The mixture A₆B₂ in a three-dimensional trap, with Gaussian forces

Six bosons A of mass 2 and two bosons B of mass 1 move in ℝ³, each with p²/2m + ½mx² (ħ = ω = 1). A pair at distance r has V = 0.2 exp(−r²/2.25) for AA, V = 0.2 exp(−r²/2.25) for AB and V = 0.4 exp(−r²/2.25) for BB. E is the ground-state energy.

Bounds, including those on the pairs' levels, are rounded outwards (lower ones down, upper ones up). The gap and percentages come from the printed numbers.

The total mass is 12 + 2 = 14. Post's identity makes H − 3/2 a sum of pair terms ½wp² + ½kr² + V, with k = mm′/14 and w = (m + m′)²/(14mm′). Bazley's projection certifies their levels.
pair | number | k | w | √(wk) | first order | level ≥
AA | 15 | 2/7 | 2/7 | 0.2857 | 0.4286 + 0.1152 | 0.5401
AB | 12 | 1/7 | 9/28 | 0.21429 | 0.3214 + 0.0930 | 0.4088
BB | 1 | 1/14 | 2/7 | 0.14286 | 0.2143 + 0.1541 | 0.3367
So E ≥ 1.5 + 15 × 0.5401 + 12 × 0.4088 + 0.3367 = 14.8438.

The internal kinetic energy of A₆ and B₂ can be reshared, since any normalized mix of pᵢ − P/N, pⱼ − P′/N′ and two species' relative momentum is conjugate to r, with P and P′ their total momenta. A share s from N bosons of total mass M gives like pairs w = 4s/M, and n unlike pairs √w = Σ√(s(N − 1)²/Mn) + √((M + M′)²/14MM′n). A gives 0.87 (was 6/7) to AA and 0.13 (was 1/7) to AB; B gives 0.92 (was 6/7) to AB and 0.08 (was 1/7) to BB (0.28 s to optimize).
pair | w, rounded down | √(wk) | first order | level ≥
AA | 0.87 × 1/3 ≥ 0.29000 | 0.28785 | 0.4318 + 0.1148 | 0.5429
AB | [√(0.13 × 25/144) + √(0.92 × 1/24) + √(7/144)]² ≥ 0.32092 | 0.2141 | 0.3212 + 0.0930 | 0.4086
BB | 0.08 × 2 ≥ 0.16000 | 0.1069 | 0.1604 + 0.1862 | 0.3014
Now E ≥ 1.5 + 15 × 0.5429 + 12 × 0.4086 + 0.3014 = 14.8481.

From above take exp(−½Σar²), with a = 0.25 for AA, 0.12 for AB and 0.039 for BB. A pair has ⟨r²⟩ = (3/2)R and ⟨exp(−r²/2.25)⟩ = (1 + R/2.25)^(−3/2), where R is its resistance in a network of conductances a. Modes within A have stiffness 6 × 0.25 + 2 × 0.12 = 1.74 and within B have stiffness 6 × 0.12 + 2 × 0.039 = 0.798. Energies are rounded up.
pair | R | (3/4)a(1/m + 1/m′) | (3/4)kR | ⟨V⟩ | all such pairs
AA | 2/1.74 ≈ 1.1494253 | 0.187500 | 0.246306 | 0.107695 | 8.122515
AB | (5/6)/1.74 + (1/2)/0.798 + 1/1.440 ≈ 1.79994 | 0.135000 | 0.192851 | 0.082820 | 4.928052
BB | 2/0.798 ≈ 2.506266 | 0.058500 | 0.134265 | 0.130148 | 0.322913
With the centre of mass, E ≤ 14.8735.

So 14.8481 ≤ E ≤ 14.8735. The gap 0.0254 is 0.93% of the trial state's Σ|⟨V⟩| = 2.74, and resharing closed 14% of Post's. Gaussians of the unrounded widths overshoot the reshared levels by totals of 0.0049 for AA, 0.0095 for AB and 0.0109 for BB, leaving 0.0001 for the trial state's extra kinetic energy and rounding.

Changing only AB gives:
V for AB | A's share to AB | Post | reshared | upper
−0.2 exp(−r²/2.25) | 0.229 | 12.616 | 12.685 | 12.719
0.1 exp(−r²/2.25) | 0.154 | 14.336 | 14.343 | 14.365
0.4 exp(−r²/2.25) | 0.1 | 15.754 | 15.767 | 15.831